Contact wells on a line

(a) A particle on the line has H = −d²/dx² − Σgᵢδ(x − xᵢ) (ħ²/2m = 1), with g = (3, −2, 3, 2, 1) at the points 0, 2, 3, 4, 5. Enclose the lowest energy E₀.
(b) As in (a), with g = (3, −2, 3, 2, 3).

Bounds are rounded outwards (lower ones down, upper ones up). Gaps and percentages come from the rounded numbers as printed.

(a) At fixed values v on the wells, the least ∫(ψ′² + κ²ψ²) is κv·Mv. A stretch of length L adds coth κL to M's diagonal at both ends and −1/sinh κL between them, and a half-line adds 1. So E₀ ≥ −κ² exactly when κM − diag g ≥ 0, and as no off-diagonal entry is positive it is enough that κ(Mv)ᵢ ≥ gᵢvᵢ for one positive v. Rational e^κ makes M rational.

κ = ln 8 gives (coth, 1/sinh) = (65/63, 16/63) for L = 1 and (4097/4095, 128/4095) for L = 2. With v = (1, 1, 1, 1, 1),
  (128/65) ln 8 ≥ 3, as (Mv)₁ = 8192/4095 − 128/4095 = 128/65
  (1022/585) ln 8 ≥ −2, as (Mv)₂ = −128/4095 + 2774/1365 − 16/63 = 1022/585
  (14/9) ln 8 ≥ 3, as (Mv)₃ = −16/63 + 130/63 − 16/63 = 14/9
  (14/9) ln 8 ≥ 2, as (Mv)₄ = −16/63 + 130/63 − 16/63 = 14/9
  (16/9) ln 8 ≥ 1, as (Mv)₅ = −16/63 + 128/63 = 16/9
so E₀ ≥ −ln²8 > −4.325.

κ = ln 5 gives (coth, 1/sinh) = (13/12, 5/12) for L = 1 and (313/312, 25/312) for L = 2. With v = (2, 2, 14, 8, 3),
  (50/13) ln 5 ≥ 6, as (Mv)₁ = 625/156 − 25/156 = 50/13
  −(71/39) ln 5 ≥ −4, as (Mv)₂ = −25/156 + 217/52 − 35/6 = −71/39
  (157/6) ln 5 ≥ 42, as (Mv)₃ = −5/6 + 91/3 − 10/3 = 157/6
  (41/4) ln 5 ≥ 16, as (Mv)₄ = −35/6 + 52/3 − 5/4 = 41/4
  (35/12) ln 5 ≥ 3, as (Mv)₅ = −10/3 + 25/4 = 35/12
so E₀ ≥ −ln²5 > −2.591.

κ = ln(9/2) gives (coth, 1/sinh) = (85/77, 36/77) for L = 1 and (6577/6545, 648/6545) for L = 2. Then v = (0, 0, 2, 1, 0) has Mv = (0, −72/77, 304/77, 14/11, −36/77), and κv·Mv = (608/77 + 14/11) ln(9/2) < 12 + 2 = Σgv². So E₀ ≤ −ln²(9/2) < −2.262.

So −2.591 ≤ E₀ ≤ −2.262, a gap of 13% of |E₀|. Numerically (uncertified) E₀ ≈ −2.5225. On the same scale the lower bounds −4.325 and −2.591 miss it by 71% and 2.7%, and the upper by 10%.

(b) κ = ln 8 gives (coth, 1/sinh) = (65/63, 16/63) for L = 1 and (4097/4095, 128/4095) for L = 2. With v = (1, 1, 1, 1, 1),
  (128/65) ln 8 ≥ 3, as (Mv)₁ = 8192/4095 − 128/4095 = 128/65
  (1022/585) ln 8 ≥ −2, as (Mv)₂ = −128/4095 + 2774/1365 − 16/63 = 1022/585
  (14/9) ln 8 ≥ 3, as (Mv)₃ = −16/63 + 130/63 − 16/63 = 14/9
  (14/9) ln 8 ≥ 2, as (Mv)₄ = −16/63 + 130/63 − 16/63 = 14/9
  (16/9) ln 8 ≥ 3, as (Mv)₅ = −16/63 + 128/63 = 16/9
so E₀ ≥ −ln²8 > −4.33.

κ = ln(11/2) gives (coth, 1/sinh) = (125/117, 44/117) for L = 1 and (14657/14625, 968/14625) for L = 2. With v = (1, 1, 5, 4, 5),
  (242/125) ln(11/2) ≥ 3, as (Mv)₁ = 29282/14625 − 968/14625 = 242/125
  (1814/14625) ln(11/2) ≥ −2, as (Mv)₂ = −968/14625 + 10094/4875 − 220/117 = 1814/14625
  (1030/117) ln(11/2) ≥ 15, as (Mv)₃ = −44/117 + 1250/117 − 176/117 = 1030/117
  (560/117) ln(11/2) ≥ 8, as (Mv)₄ = −220/117 + 1000/117 − 220/117 = 560/117
  (1034/117) ln(11/2) ≥ 15, as (Mv)₅ = −176/117 + 1210/117 = 1034/117
so E₀ ≥ −ln²(11/2) > −2.91.

κ = ln 5 gives (coth, 1/sinh) = (13/12, 5/12) for L = 1 and (313/312, 25/312) for L = 2. Then v = (0, 0, 1, 1, 1) has Mv = (0, −5/12, 7/4, 4/3, 5/3), and κv·Mv = (7/4 + 4/3 + 5/3) ln 5 < 3 + 2 + 3 = Σgv². So E₀ ≤ −ln²5 < −2.59.

So −2.91 ≤ E₀ ≤ −2.59, a gap of 11% of |E₀|. Numerically (uncertified) E₀ ≈ −2.851. On the same scale the lower bounds −4.33 and −2.91 miss it by 52% and 2.1%, and the upper by 9.2%.